Two electrons and a fixed charge of −0.5 in a trap: finding a lower bound with a short, complete proof

Electrons 1 and 2 move around a fixed centre of charge −0.5. Their distances from it are a and b, and from each other u, and ∇ acts on the coordinates of both. A harmonic trap of frequency 2.5 pulls both towards the centre. E is the ground-state energy. In atomic units
  H = −∇²/2 + V, with V = 1/(2a) + 1/(2b) + 1/u + 25a²/8 + 25b²/8.
A large variational calculation gives a computed E, which guides the searches but is not used in the proofs. The task is to prove a lower bound without a basis set, and to find an upper bound.

The configurations are |a − b| ≤ u ≤ a + b. The cosines of the triangle's angles at 1, 2 and the centre are c₁ = (a² + u² − b²)/(2au), c₂ = (b² + u² − a²)/(2bu) and c = (a² + b² − u²)/(2ab). The lowest state is unique and has no nodes, so it is a function of a, b and u that is symmetric in a and b. With Δ = ∇²,
  |∇a|² = 1, |∇b|² = 1, |∇u|² = 2, ∇a·∇b = 0, ∇a·∇u = c₁, ∇b·∇u = c₂, Δa = 2/a, Δb = 2/b, Δu = 4/u.

The local energy of φ = exp(−S) is
  W = Hφ/φ = V + ΔS/2 − |∇S|²/2.
For any state ψ of this form, integration by parts gives ⟨ψ|H − W|ψ⟩ = ∫|∇ψ − ψ∇φ/φ|²/2 ≥ 0, so E ≥ inf W (Barta's inequality). Here S must be finite inside the region. It may have cusps, but no kink across a surface, which would add a delta function to W. To be checked by hand, the proof must be short, so allow at most 55 terms in the numerator of W minus a constant, as one fraction in a, b and u. Limits are for ε → 0⁺. Proved bounds are rounded outwards.

A beam search adds simple terms to S one at a time, within that limit, with constants sized from the variational calculation. At each step it keeps up to three forms of S, judged by their gap to the computed E and the length of the numerator, and in all it tries about 60. The steps below retrace the winning form, and show in hindsight that all but the last fall short of the final bound. Each new term is compared with others that are picked afterwards, from those that do clearly worse, or from the best few of those that are too long for the search.

Start with S = α(a + b) + β(a² + b²), for which
  W = (2α + 1)/(2a) + (2α + 1)/(2b) + 1/u + 6β + 25a²/8 + 25b²/8 − (α + 2βa)²/2 − (α + 2βb)²/2.
A search over simple configurations finds a few that bound inf W from above.
  At a = 0.5 + ε, b = ε, u = 0.5 (electron 2 at the centre, in line on the same side of the centre), εW tends to C₁ = α + 1/2, which must not be negative.
  At a = 1, b = 0.5, u = 1.5 (in line on opposite sides of the centre), W is W₁ = −α² − 3αβ − 5β²/2 + 3α + 6β + 583/96.
  At a = 2, b = 1, u = 1 (in line on the same side of the centre), W is W₂ = −α² − 6αβ − 10β² + 3α/2 + 6β + 139/8.
So inf W ≤ 29W₁/30 + W₂/30 + 3C₁/10 = −α² − 31αβ/10 − 11β²/4 + 13α/4 + 6β + 19007/2880, which is concave. Whatever the coefficients, that is at most 9.91.

Some candidates for a term γf, with all the coefficients optimized (computed):
  f | terms in the numerator | best γ | inf W
  u²/(1 + a + b + u) | 137 | −0.34 | 9.96
  ln(2 + a + u) + ln(2 + b + u) | 119 | −0.47 | 10.15
  ln(1 + u) | 28 | −0.50 | 10.12
  ab | 11 | no gain (meaning under about 1% of what is left to gain)
  (a − b)²/(1 + a + b) | 53 | 0.059 | 9.79
The winning form has f = ln(1 + u), for which Δf = 4/(u(1 + u)) − 2/(1 + u)², so that S = α(a + b) + β(a² + b²) + γ ln(1 + u).
The optimum has α ≈ −0.208, β ≈ 1.25 and γ ≈ −0.500. To leave room to round the coefficients, aim for E ≥ 10.1. No short proof of that is found, so settle for E ≥ 10.04.

Round the coefficients to fractions one at a time, optimizing the rest again. Repeat with larger denominators, and keep the shortest proof found. With S = −(a + b)/5 + 5(a² + b²)/4 − ln(1 + u)/2,
  ∂S/∂a = 5a/2 − 1/5
  ∂S/∂b = 5b/2 − 1/5
  ∂S/∂u = −1/(2(1 + u))
  ΔS = −2/(5a) − 2/(5b) + 15 − 2/(u(1 + u)) + 1/(1 + u)²
Multiply W − 10.04 by D = 200abu(1 + u)², which is positive, one part at a time:
  D(V − 10.04) = 200ab + 100au + 100bu − 1608abu + 200au² + 200bu² − 3816abu² + 100au³ + 100bu³ + 625a³bu + 625ab³u − 2008abu³ + 1250a³bu² + 1250ab³u² + 625a³bu³ + 625ab³u³
  DΔS/2 = −200ab − 40au − 40bu + 1400abu − 80au² − 80bu² + 3000abu² − 40au³ − 40bu³ + 1500abu³
  D|∇S|²/2 = abu(1 + u)²(25a − 2)² − 5b(1 + u)(25a − 2)(a² − b² + u²) + abu(1 + u)²(25b − 2)² − 5a(1 + u)(25b − 2)(−a² + b² + u²) + 50abu
    = −10a³ + 10a²b + 10ab² + 58abu + 10au² − 10b³ + 10bu² − 10a³u − 90a²bu − 90ab²u − 234abu² + 10au³ − 10b³u + 10bu³ + 625a³bu − 200a²bu² + 625ab³u − 200ab²u² − 242abu³ + 1250a³bu² − 100a²bu³ + 1250ab³u² − 100ab²u³ + 625a³bu³ + 625ab³u³
  N = D(W − 10.04) = 60au + 60bu + 10a³ − 10a²b − 10ab² − 266abu + 110au² + 10b³ + 110bu² + 10a³u + 90a²bu + 90ab²u − 582abu² + 50au³ + 10b³u + 50bu³ + 200a²bu² + 200ab²u² − 266abu³ + 100a²bu³ + 100ab²u³
W is lowest near a = 0.75, b = 0.75, u = 1.5, so try simple squares, including some that are small there, along with factors that can't be negative in any configuration, and choose among them by linear programming:
  N = u(3 − 4a)²(45a + 495b + 1098bu + 500bu²)/90 + u(3 − 4b)²(510a + 45b + 1098au + 500au²)/90 + 2a(5a + bu)(a − b + u) + 10b²(−a + b + u) + 9au/2 + 6bu + 2a²u + 2abu + au²/5 + 2b²u + bu²/5 + 2a³u + 4ab²u/3 + 8abu²/5 + 2b³u + 24a²bu²/5 + 24ab²u²/5 + 2abu³/3 + 100a²bu³/9 + 100ab²u³/9
In the final forms, every term is a product of squares and of factors that are nonnegative in the allowed ranges, so W ≥ 10.04 everywhere, and E ≥ 10.04.

For an upper bound, try ψ = P exp(−S), with S = α(a + b) + βu and P a polynomial. With the parameters optimized (computed), a constant polynomial gives 11.840. Add up to three more terms, one at a time, for as long as each closes at least 5% of the gap to the computed E and leaves the working short.
For the first of them, six candidates are tried. The best, and a few of those that do clearly worse, would give:
  au + bu: 11.217
  ab: 10.683
  a + b: 11.162
Keep ab.
The other five are tried for the next term, and are listed in the same way:
  u: 10.631
  (a − b)²: 10.660
  u²: 10.640
Keep u.
The other four are tried for the next term. The best, a + b, would give 10.629, which gains too little, so it is not kept.

Take S = 19(a + b)/6 and P = 1 − 57ab − 5u. By the variational principle E ≤ ⟨WP² + |∇P|²/2⟩/⟨P²⟩, where ⟨X⟩ is the mean of X with weight exp(−2S). Here
  W = V + ΔS/2 − |∇S|²/2 = 11/(3a) + 11/(3b) + 1/u − 361/36 + 25a²/8 + 25b²/8
  P² = 1 − 10u − 114ab + 25u² + 570abu + 3249a²b²
  |∇P|²/2 = 25 + 3249a²/2 + 285ac₂ + 3249b²/2 + 285bc₁
Put a = q + v, b = q + w and u = v + w. The volume element is proportional to (q + v)(q + w)(v + w), with q from 0 to ∞, v from 0 to ∞ and w from 0 to ∞. Every integrand is then a polynomial times an exponential, and ∫qⁿ exp(−kq) = n!/kⁿ⁺¹.
With the exact means, ⟨P²⟩ ≈ 390.098 and ⟨WP² + |∇P|²/2⟩ ≈ 4150.99, which proves E ≤ 10.641.

Together, 10.04 ≤ E ≤ 10.641, a window of 0.601.